Lowest level of a pentomino with attractive walls

A · ·
B · ·
C D E

In the union of these 5 unit squares, a particle has the energy ∫|∇ψ|² + ∮αψ², so that ∂ψ/∂n + αψ = 0 on the boundary. Here α = −1 on every wall. Bound the lowest eigenvalue λ, in the continuum. Also bound s = ∫ψ² over the walls with α = −1, for the normalized ground state.

Bounds are rounded outwards (lower ones down, upper ones up). Gaps and the bounds on s come from the printed numbers.

A constant ψ gives λ ≤ (−1×12)/5 = −12/5. Along a straight run of squares, the energy per unit probability is at least the lowest level of an interval with the same length and end coefficients.

direction | runs | length | α at the ends | level ≥
along x | A, B | 1 | −1, −1 | −2.3821
along x | CDE | 3 | −1, −1 | −1.1691
along y | ABC | 3 | −1, −1 | −1.1691
along y | D, E | 1 | −1, −1 | −2.3821

No square's two runs are cheaper than A's, so slicing gives λ ≥ −3.5512.

From above, try a piecewise bilinear ψ with these corner values:

18 18  ·  ·
 7  7  ·  ·
 4  3  7 18
 6  4  7 18

Summed over A to E, ∫|∇ψ|² = (726 + 76 + 28 + 76 + 726)/6 = 272 and ∫ψ² = (5988 + 1030 + 664 + 1030 + 5988)/36 = 1225/3. The integral of ψ² is 4436/3 where α = −1. So λ ≤ −724/245 ≤ −2.955.

Hersch's method gives each shared edge its own number p, and adds p∫ψ² over that edge to the energy on one side and −p∫ψ² on the other, which changes nothing in total. Each square then separates into intervals with these Robin coefficients at their ends (α at walls), and λ is at least the lowest square's level. The table gives each interval's two coefficients and its ground state, with rounded constants and coordinates measured within the square, and adds up the exact levels, each rounded down.

square | x ends: ground state | y ends: ground state | level ≥
A | (−1, −1): cosh(1.54x − 0.77) | (0.9, −1): cosh(1.02y + 1.4) | −2.3821 − 1.0323 = −3.4144
B | (−1, −1): cosh(1.54x − 0.77) | (0.377, −0.9): cosh(1.02y + 0.39) | −2.3821 − 1.0308 = −3.4129
C | (−1, −0.377): cosh(1.31(1−x) − 0.30) | (−1, −0.377): cosh(1.31(1−y) − 0.30) | −1.7066 − 1.7066 = −3.4132
D | (0.377, −0.9): cosh(1.02x + 0.39) | (−1, −1): cosh(1.54y − 0.77) | −1.0308 − 2.3821 = −3.4129
E | (0.9, −1): cosh(1.02x + 1.4) | (−1, −1): cosh(1.54y − 0.77) | −1.0323 − 2.3821 = −3.4144

Hence λ ≥ −3.4144, set by A and E. Subdividing tightens this. Each row below uses the optimal p on its grid for the lower bound, and Rayleigh–Ritz with piecewise biquadratic functions for the upper one. Graded parts grow as 1:3:5:… from both ends.

parts per side | numbers p | functions | lower | upper | gap/(−upper) | time
1 | 4 | 33 | −3.4141 | −3.4111 | 0.088% | 5 ms
2 equal | 28 | 105 | −3.41308 | −3.41246 | 0.018% | 9 ms
4 graded | 136 | 369 | −3.41285 | −3.41268 | 0.0050% | 20 ms
8 graded | 592 | 1377 | −3.412755 | −3.412718 | 0.0011% | 40 ms
16 graded | 2464 | 5313 | −3.4127302 | −3.4127214 | 0.00026% | 0.2 s

If α = −1 is changed to β, the old ground state shows that the new level is at most −3.4127214 + (β + 1)s.

β | lower | upper | hence
−1.5 | −6.1782 | −6.1781 | s ≤ 5.54
−1.1 | −3.9021 | −3.9020 | s ≤ 4.90
−0.9 | −2.9546 | −2.9544 | s ≥ 4.58
−0.5 | −1.4119 | −1.4117 | s ≥ 4.00

The best biquadratic trial state has s = 4.74, with 20.0% along the top of A, 20.0% along the right of E, 15.8% along the left of ABC, 15.8% along the bottom of CDE and 28.5% along the other two (rounding makes the sum 100.1%).